Temple's bound by hand for the lowest S level of charges −2, −1, +6 with masses 3, 1, 12

Particles 1, 2 and 3 have charges −2, −1, +6 and masses 3, 1, 12, and move in continuous space. With ħ = 1,
H = p₁²/6 + p₂²/2 + p₃²/24 − 12/r₁ − 6/r₂ + 2/r₁₂,
where r₁ and r₂ are measured from particle 3 and p₃ = −p₁ − p₂.
The S sector has L = 0 and even parity. Its continuum starts at E∞ = −172.8, the 1s energy of the pair (1, 3), whose reduced mass is 2.4. Enclose its lowest level E₁ with a single exponential, relative to the binding energy B = E∞ − E₁.

Bounds are rounded outwards (lower ones down, upper ones up). Gaps and the final percentages come from the printed numbers.

Removing the recoil. Particle 3's kinetic energy and a share of particle 1's attraction form a hydrogenic problem, so p₃²/24 − 2.4/r₁ ≥ −12 × 2.4²/2. That leaves an atom with a fixed centre:
H ≥ H′ = p₁²/6 + p₂²/2 − 9.6/r₁ − 6/r₂ + 2/r₁₂ − 34.56

The next level. Removing the positive term 2/r₁₂ lowers the first levels to −190.8 (1s1s), −177.3 (1s2s) and −174.8 (1s3s). On 1s1s and 1s2s, r₁₂ has the matrix D ≈ [0.2569, −0.09171; −0.09171, 1.002], and by Cauchy–Schwarz 1/r₁₂ is at least the operator that is D⁻¹ on them and 0 elsewhere (Bazley's projection). Adding 2D⁻¹ to their energies gives [−182.752, 0.737; 0.737, −175.237], with eigenvalues −182.824 and −175.165. 1s3s and the higher states stay put, so, rounding down, E₂ ≥ −175.17. With no level in between, (H − E₁)(H + 175.17) ≥ 0, which is Temple's E₁ ≥ ⟨H⟩ − σ²/(−175.17 − ⟨H⟩) for a state with ⟨H⟩ < −175.17 and variance σ².

An uncorrelated function. Take φ = exp(−28.8r₁ − 1.4r₂), with θᵢ the angle at particle i:
Hφ/φ ≈ −173.862 − 269/(60r₂) + 2/r₁₂ − 3.36 cos θ₃.
Here ⟨1/r₂⟩ = 1.4, ⟨1/r₁₂⟩ ≈ 1.394 and ⟨cos θ₃⟩ = 0, so ⟨H⟩ ≈ −173.862 − 6.277 + 2.788 = −177.351, which rounds up to −177.35. Also ⟨1/r₁₂²⟩ ≈ 3.835, ⟨1/r₂²⟩ = 3.92, ⟨1/(r₂r₁₂)⟩ ≈ 3.652, ⟨cos² θ₃⟩ = 1/3 and ⟨cos θ₃/r₁₂⟩ ≈ 0.05902. The covariances of 1/r₂, 1/r₁₂ and cos θ₃ are
[1.960, 1.700, 0; 1.700, 1.892, 0.05902; 0, 0.05902, 0.3333].
Weighted by the coefficients in Hφ/φ, the diagonal gives 39.40 + 7.57 + 3.76 and the cross terms −31.28, so σ² ≈ 19.45. Subtracting 19.45/2.18 gives −186.28 ≤ E₁ ≤ −177.35.

A correlated function. Take φ = exp(−28.8r₁ − r₂ − 0.2r₁₂):
Hφ/φ ≈ −173.3683 − 59/(12r₂) + 34/(15r₁₂) − 1.92 cos θ₁ − 0.2 cos θ₂ − 2.4 cos θ₃.
Here ⟨1/r₂⟩ ≈ 1.19937, ⟨1/r₁₂⟩ = 11223/9377, ⟨cos θ₁⟩ ≈ 0.0346134, ⟨cos θ₂⟩ = 46738/46885 and ⟨cos θ₃⟩ ≈ 0.00692267, so ⟨H⟩ ≈ −173.3683 − 5.8969 + 2.7129 − 0.0665 − 0.1994 − 0.0166 = −176.8348, which rounds up to −176.834. The covariances of 1/r₂, 1/r₁₂, cos θ₁, cos θ₂ and cos θ₃ are
[1.433, 1.274, 0.04424, −0.01309, −9.089e-5; 1.274, 1.407, −4.475e-4, −0.01289, 0.04424; 0.04424, −4.475e-4, 0.3331, −4.475e-4, −0.3316; −0.01309, −0.01289, −4.475e-4, 4.198e-4, −4.545e-4; −9.089e-5, 0.04424, −0.3316, −4.545e-4, 0.3334].
Weighted by the coefficients in Hφ/φ, the diagonal gives 34.64 + 7.23 + 1.23 + 0.00002 + 1.92 and the cross terms −31.11, so σ² ≈ 13.91. Subtracting 13.91/1.664 gives −185.20 ≤ E₁ ≤ −176.834.

For scale, a separate calculation with 111 Hylleraas terms gives −180.4637 ≤ E₁ ≤ −180.4619, whose upper end gives B ≈ 7.66. These are several choices of exp(−αr₁ − βr₂ + γr₁₂), some tuned on a coarse grid:
choice | α, β, γ | E₁ ≤ | σ² | E₁ ≥ | gap/B
hydrogenic | 28.8, 72/13, 0 | −178.868 | 121.6 | −211.8 | 4.3
tuned for ⟨H⟩ at γ = 0 | 28.8, 3.8, 0 | −180.37 | 41.05 | −188.27 | 1.0
tuned for Temple at γ = 0 | 28.8, 1.4, 0 | −177.35 | 19.45 | −186.28 | 1.2
tuned for ⟨H⟩ | 28.8, 3.4, −0.45 | −180.42 | 41.25 | −188.28 | 1.0
tuned for Temple | 28.8, 1, −0.2 | −176.834 | 13.91 | −185.20 | 1.1
exact cusps | 28.8, 72/13, 1.5 | −179.48 | 245.7 | −236.5 | 7.4

One more term, ψ = (1 + t f) exp(−28.8r₁ − r₂ − 0.2r₁₂), with t chosen for the lower bound:
f | t | E₁ ≤ | σ² | E₁ ≥ | gap/B
r₁₂² | −0.019 | −176.963 | 14.6 | −185.11 | 1.1
The table leaves out f = r₁₂, r₁r₂ cos θ₃, (r₁ − r₂)², r₁r₂, r₁, r₂, r₂² and (r₁₂ − r₂), each of which removes under 3% of the lower bound's error. For f = r₁₂², in Lehmann's form, E₁ ≥ −175.17 + ‖(H + 175.17)ψ‖²/⟨ψ|H + 175.17|ψ⟩ ≈ −175.17 − (16.68 + 16.58t + 299.1t²)/(1.665 + 0.1106t − 11.25t²), which at t = −0.019 is at least −185.11.

Measured from −180.4619, that function's upper bound is 46% of B higher and its lower bound 61% lower, against 130% without repulsion. Bazley's small matrix itself gives E₁ ≥ −182.83, which is 31% lower, and so beats every Temple bound from these one- and two-term functions.